Zero-range trimers of two identical ¹³³Cs bosons and one ¹⁶¹Dy atom

Two identical ¹³³Cs bosons and one ¹⁶¹Dy atom are at rest in the continuum, with orbital angular momentum L = 0. Units are such that ħ²/2m = 1 and 19/23. The ¹³³Cs–¹⁶¹Dy and ¹³³Cs–¹³³Cs pairs have zero-range s-wave forces, which act only while the third particle's wave number q is below Λ = 1. The scattering length is a₁ = −20, −200, −1000, ∞, 1000, 100 or 10 for the first, with a₂ = −300. Enclose the trimers' energies E = −B.

Bounds and ranges are rounded outwards (lower ends down, upper ends up), with λ and each entry of Schur's maximum rounded up. Percentage excesses come from the printed bounds.

Counting levels. Below the dimer threshold, the number of levels under −B equals the number of eigenvalues above 1 of the Skorniakov–Ter-Martirosian kernel K(q, q′) on 0 < q < Λ (Birman–Schwinger). With k = ħ²/2m, a pair ij and its spectator l have kinetic energy κp² + νq², where κ = kᵢ + kⱼ and ν = kₗ + kᵢkⱼ/κ, and d(q) is the pair's inverse scattering amplitude. Passing a particle k from a pair κ to a pair κ′ contributes w/(π sin φ) times the Legendre function Q₀(z) = artanh(1/z), where sin φ = k/√(κκ′) and w counts the exchanges:
¹³³Cs–¹⁶¹Dy has κ = 42/23 and ν = 61/42, so d₁(q) = √(0.7954q² + (23/42)B) − 1/a₁;
¹³³Cs–¹³³Cs has κ = 2 and ν = 61/46, so d₂(q) = √((61/92)q² + (1/2)B) − 1/a₂;
w = 1 and sin φ ≈ 0.4524 give K₁₁ ≈ 0.7036 Q₀[((42/23)q² + (42/23)q′² + B)/((38/23)qq′)]/√(d₁(q) d₁(q′));
w = √2 and sin φ ≈ 0.5233 give K₁₂ ≈ 0.8603 Q₀[(2q² + (42/23)q′² + B)/(2qq′)]/√(d₁(q) d₂(q′)).
K is symmetric, and its other blocks vanish. These decimals are rounded, and everything is calculated from the unrounded κ, ν and sin φ.

Scale invariance. At B = 1/a = 0 and without the cut-off, each block multiplies q^(is − 1/2) by 2w sinh(φs)/[s sin 2φ cosh(πs/2)], with q measured in units of √κ. At s = 0 these form the matrix [1.1636, 1.7465; 1.7465, 0], whose top eigenvalue is at most λ = 2.423. It falls to 1 at s₀ ∈ [1.00789, 1.00790], so when every a is infinite there is an Efimov tower, with energy ratios tending to exp(2π/s₀) ≈ 509.8. Since Q₀ is positive and falls as B grows, Schur's test rules out levels below −B if d(q) ≥ λq√(ν/κ) for all q < Λ. Take a₁ = −20. The worst q is Λ, so B ≤ max of κ(λΛ√(ν/κ) + 1/a)² − νΛ², that is of 6.69 and 6.44.

Sharper tests. A trace of K² or K⁴ below 1 also excludes levels. For two-sided bounds, K is interpolated at n Gauss points on each of about 6 panels (more at shallower depths). Analyticity bounds the error in the Hilbert–Schmidt norm by a δ ∝ 3⁻ⁿ, and no eigenvalue moves by more. For the lowest level:
test | B ≥ | B ≤ | its excess over the best lower bound | time
Schur's test | – | 6.69 | 16822% | <0.01 s
tr K² < 1 | – | 0.0792 | 100% | 0.06 s
tr K⁴ < 1 | – | 0.0444 | 12% | 0.06 s
n = 7, δ ≈ 0.062 | – | 0.0611 | 55% | 0.1 s
n = 10, δ ≈ 0.0023 | 0.0388 | 0.0409 | 3.5% | 0.1 s
n = 14, δ ≈ 2.8×10⁻⁵ | 0.039526 | 0.039544 | 0.023% | 0.1 s
n = 19, δ ≈ 1.2×10⁻⁷ | 0.03953494 | 0.03953513 | 0.00048% | 0.2 s
At that level K's largest eigenvalues in size are about 1.000, −0.540, 0.222, −0.122 and 0.049; all but the 1 are slack in the traces. The leading eigenvector is 65% ¹³³Cs–¹⁶¹Dy and 35% ¹³³Cs–¹³³Cs. As the depth below threshold shrinks, the three highest eigenvalues rise (uncertified; the trace runs over all, unrounded):
depth | first | second | third | tr K²
4 | 0.0809 | 0.00071 | 7.6×10⁻⁶ | 0.008347
0.4 | 0.4914 | 0.0410 | 0.00371 | 0.3114
0.04 | 0.9979 | 0.2213 | 0.0484 | 1.353
0.004 | 1.285 | 0.4468 | 0.1484 | 2.453
0.0004 | 1.392 | 0.5963 | 0.2502 | 3.137
4×10⁻⁶ | 1.421 | 0.6685 | 0.3317 | 3.510
4×10⁻⁸ | 1.422 | 0.6706 | 0.3360 | 3.530

The spectrum, with n = 19 (14 for the last column) and up to five levels. Depths are measured from the threshold.
a₁ | threshold B | depths of the levels | any other is shallower than
−20 | 0 | [0.03953, 0.03954] | 1×10⁻⁹
−200 | 0 | [0.05700, 0.05701]; [1.068×10⁻⁵, 1.069×10⁻⁵] | 1×10⁻⁹
−1000 | 0 | [0.05871, 0.05872]; [6.518×10⁻⁵, 6.520×10⁻⁵] | 1×10⁻⁹
∞ | 0 | [0.05915, 0.05916]; [8.380×10⁻⁵, 8.381×10⁻⁵] | 1×10⁻⁹
1000 | 1.826×10⁻⁶ | [0.05958, 0.05959]; [0.0001026, 0.0001027]; [8.584×10⁻⁸, 8.586×10⁻⁸] | 1×10⁻⁹
100 | 0.0001826 | [0.06340, 0.06341]; [0.0002043, 0.0002044] | 2×10⁻⁸
10 | 0.01826 | [0.09352, 0.09353] | 2×10⁻⁶
At a₁ = −20, −200 and −1000 the trimer is Borromean, as no pair binds.